A particle in a polyiamond of 35 triangles

·· ·· ·· ▲A ·· ·· ·· ··
▲B ·· ▲C ▼D ▲E ▼F ▲G ··
▼H ▲I ▼J ▲K ▼L ▲M ▼N ▲O
·· ▼P ▲Q ▼R ▲S ▼T ▲U ▼V
·· ▲W ▼X ▲Y ▼Z ▲a ▼b ▲c
▲d ▼e ▲f ▼g ▲h ▼i ·· ··

These equilateral triangles of side 1 are joined along their common edges. Bound the lowest eigenvalue λ₁ of the continuum −∇² with hard walls. How much must be known about the higher levels?

Bounds are rounded outwards (lower ones down, upper ones up), and the tabulated levels μ are rounded down and Ritz values up. Gaps come from the printed bounds.

The area is 35√3/4, so Faber–Krahn gives λ₁ ≥ 1.198. Along the three lattice directions, chord lengths ℓ are at most (5, 5, 4) in L, M, Q, T, X and Y; (5, 4, 4) in K, R, S, U, Z and b; (4, 4, 4) in a. Each chord costs at least π²/ℓ², |∇ψ|² is 2/3 of the three squared derivatives' sum, and no triangle, listed or not, has a smaller Σ1/ℓ² than the first, so λ₁ ≥ (2π²/3)(1/25 + 1/25 + 1/16) ≥ 0.9376.

Crouzeix–Raviart functions are linear on each triangle and match only at edge midpoints. Their lowest level μ obeys μu = 16u − 4s, where s sums u over the other edges of an edge's two triangles. By Collatz–Wielandt, the largest s/u for any positive u on the 43 inner edges bounds μ from below:

edge | u | s | s/u ≤
AD | 17 | 25 + 37 = 62 | 3.648
BH | 6 | 22 | 3.667
CD | 25 | 17 + 37 + 37 = 91 | 3.640
CJ | 37 | 25 + 43 + 66 = 134 | 3.622
DE | 37 | 17 + 25 + 31 + 60 = 133 | 3.595
EF | 31 | 37 + 60 + 17 = 114 | 3.678
EL | 60 | 37 + 31 + 78 + 75 = 221 | 3.684
FG | 17 | 31 + 28 = 59 | 3.471
GN | 28 | 17 + 57 + 28 = 102 | 3.643
HI | 22 | 6 + 43 + 31 = 80 | 3.637
IJ | 43 | 37 + 22 + 31 + 66 = 156 | 3.628
IP | 31 | 22 + 43 + 46 = 111 | 3.581
JK | 66 | 37 + 43 + 78 + 85 = 243 | 3.682
KL | 78 | 60 + 66 + 85 + 75 = 286 | 3.667
KR | 85 | 66 + 78 + 77 + 92 = 313 | 3.683
LM | 75 | 60 + 78 + 57 + 79 = 274 | 3.654
MN | 57 | 28 + 75 + 79 + 28 = 210 | 3.685
MT | 79 | 75 + 57 + 89 + 70 = 291 | 3.684
NO | 28 | 28 + 57 + 18 = 103 | 3.679
OV | 18 | 28 + 38 = 66 | 3.667
PQ | 46 | 31 + 77 + 60 = 168 | 3.653
QR | 77 | 85 + 46 + 60 + 92 = 283 | 3.676
QX | 60 | 46 + 77 + 37 + 59 = 219 | 3.650
RS | 92 | 85 + 77 + 89 + 87 = 338 | 3.674
ST | 89 | 79 + 92 + 87 + 70 = 328 | 3.686
SZ | 87 | 92 + 89 + 71 + 66 = 318 | 3.656
TU | 70 | 79 + 89 + 38 + 50 = 256 | 3.658
UV | 38 | 18 + 70 + 50 = 138 | 3.632
Ub | 50 | 70 + 38 + 49 + 27 = 184 | 3.680
WX | 37 | 60 + 17 + 59 = 136 | 3.676
We | 17 | 37 + 9 + 14 = 60 | 3.530
XY | 59 | 60 + 37 + 71 + 49 = 217 | 3.678
YZ | 71 | 87 + 59 + 49 + 66 = 261 | 3.677
Yg | 49 | 59 + 71 + 24 + 25 = 179 | 3.654
Za | 66 | 87 + 71 + 49 + 36 = 243 | 3.682
ab | 49 | 50 + 66 + 36 + 27 = 179 | 3.654
ai | 36 | 66 + 49 + 17 = 132 | 3.667
bc | 27 | 50 + 49 = 99 | 3.667
de | 9 | 17 + 14 = 31 | 3.445
ef | 14 | 17 + 9 + 24 = 50 | 3.572
fg | 24 | 49 + 14 + 25 = 88 | 3.667
gh | 25 | 49 + 24 + 17 = 90 | 3.600
hi | 17 | 36 + 25 = 61 | 3.589

So μ ≥ 16 − 4×328/89 = 112/89, from ST. Liu's bound 1/λ₁ ≤ 1/μ + (0.1893h)² allows for what such functions miss on triangles of side h. With h = 1 it gives λ₁ ≥ 1.204. From above, take a continuous piecewise linear ψ with these values on the lattice with h = 1/2, where dots lie on the wall:

                 ·
               ·   ·
     ·       ·   2   ·   ·   ·
   ·   ·   ·   5   7   6   4   ·
 ·   0   ·   7  11  12  10   6   ·
   ·   2   7  13  16  16  12   6   ·
     ·   5  12  17  19  17  11   4   ·
       ·   8  15  19  19  14   7   ·
         ·  10  16  17  15   9   ·
       ·   6  11  14  13   8   3   ·
     ·   3   7   9   9   6   ·   ·   ·
   ·   1   3   4   5   4   ·
 ·   ·   ·   ·   ·   ·   ·

With Σψ² = 5864 and Σψψ′ = 15967 over neighbouring pairs, λ₁ ≤ 32(17592 − 15967)/(17592 + 15967) ≤ 1.550. On finer meshes, the same two methods give:

h | edges | μ | lower | upper | gap/upper | time
1/2 | 191 | 1.421 | 1.403 | 1.541 | 9.0% | 10 ms
1/4 | 802 | 1.452 | 1.447 | 1.492 | 3.0% | 20 ms
1/8 | 3284 | 1.4627 | 1.461 | 1.477 | 1.1% | 80 ms
1/16 | 13288 | 1.46651 | 1.4662 | 1.4712 | 0.34% | 0.9 s (also bounding λ₂ to λ₅)

The finest mesh also proves λ₂ ≥ ρ = 3.16. For a normalized trial state u of energy Λ < ρ and a field σ with div σ = −Λu, let η² = ∫|σ − ∇u|². Lehmann–Goerisch gives 1/λ₁ ≤ 1/Λ + ρη²/(Λ²(ρ − Λ)).

degree | triangles | η² | lower | upper Λ | gap/upper | time
2 | 140 | 0.0083 | 1.459 | 1.475 | 1.1% | 20 ms
4 | 140 | 0.00171 | 1.4665 | 1.46978 | 0.22% | 20 ms
2 | 240, graded | 0.0013 | 1.4674 | 1.4699 | 0.17% | 20 ms
4 | 340, graded | 8.7×10⁻⁶ | 1.468672 | 1.468689 | 0.0012% | 50 ms

Keep degree 4 without grading, whose lowest Ritz values are 1.4698, 3.173, 4.105 and 5.534. With n states, ρ must bound level n + 1 and exceed the n-th of these.

n | source of ρ | ρ | λ₁ ≥ | gap/1.4698
1 | two equal discs (Krahn–Szegő) | 2.39 | 1.4653 | 0.31%
1 | h = 1/2 | 2.99 | 1.4664 | 0.23%
1 | h = 1/4 | 3.11 | 1.4665 | 0.22%
1 | h = 1/16 | 3.16 | 1.4665 | 0.22%
2 | h = 1/16 | 4.08 | 1.4670 | 0.19%
4 | h = 1/16 | 6.54 | 1.4675 | 0.16%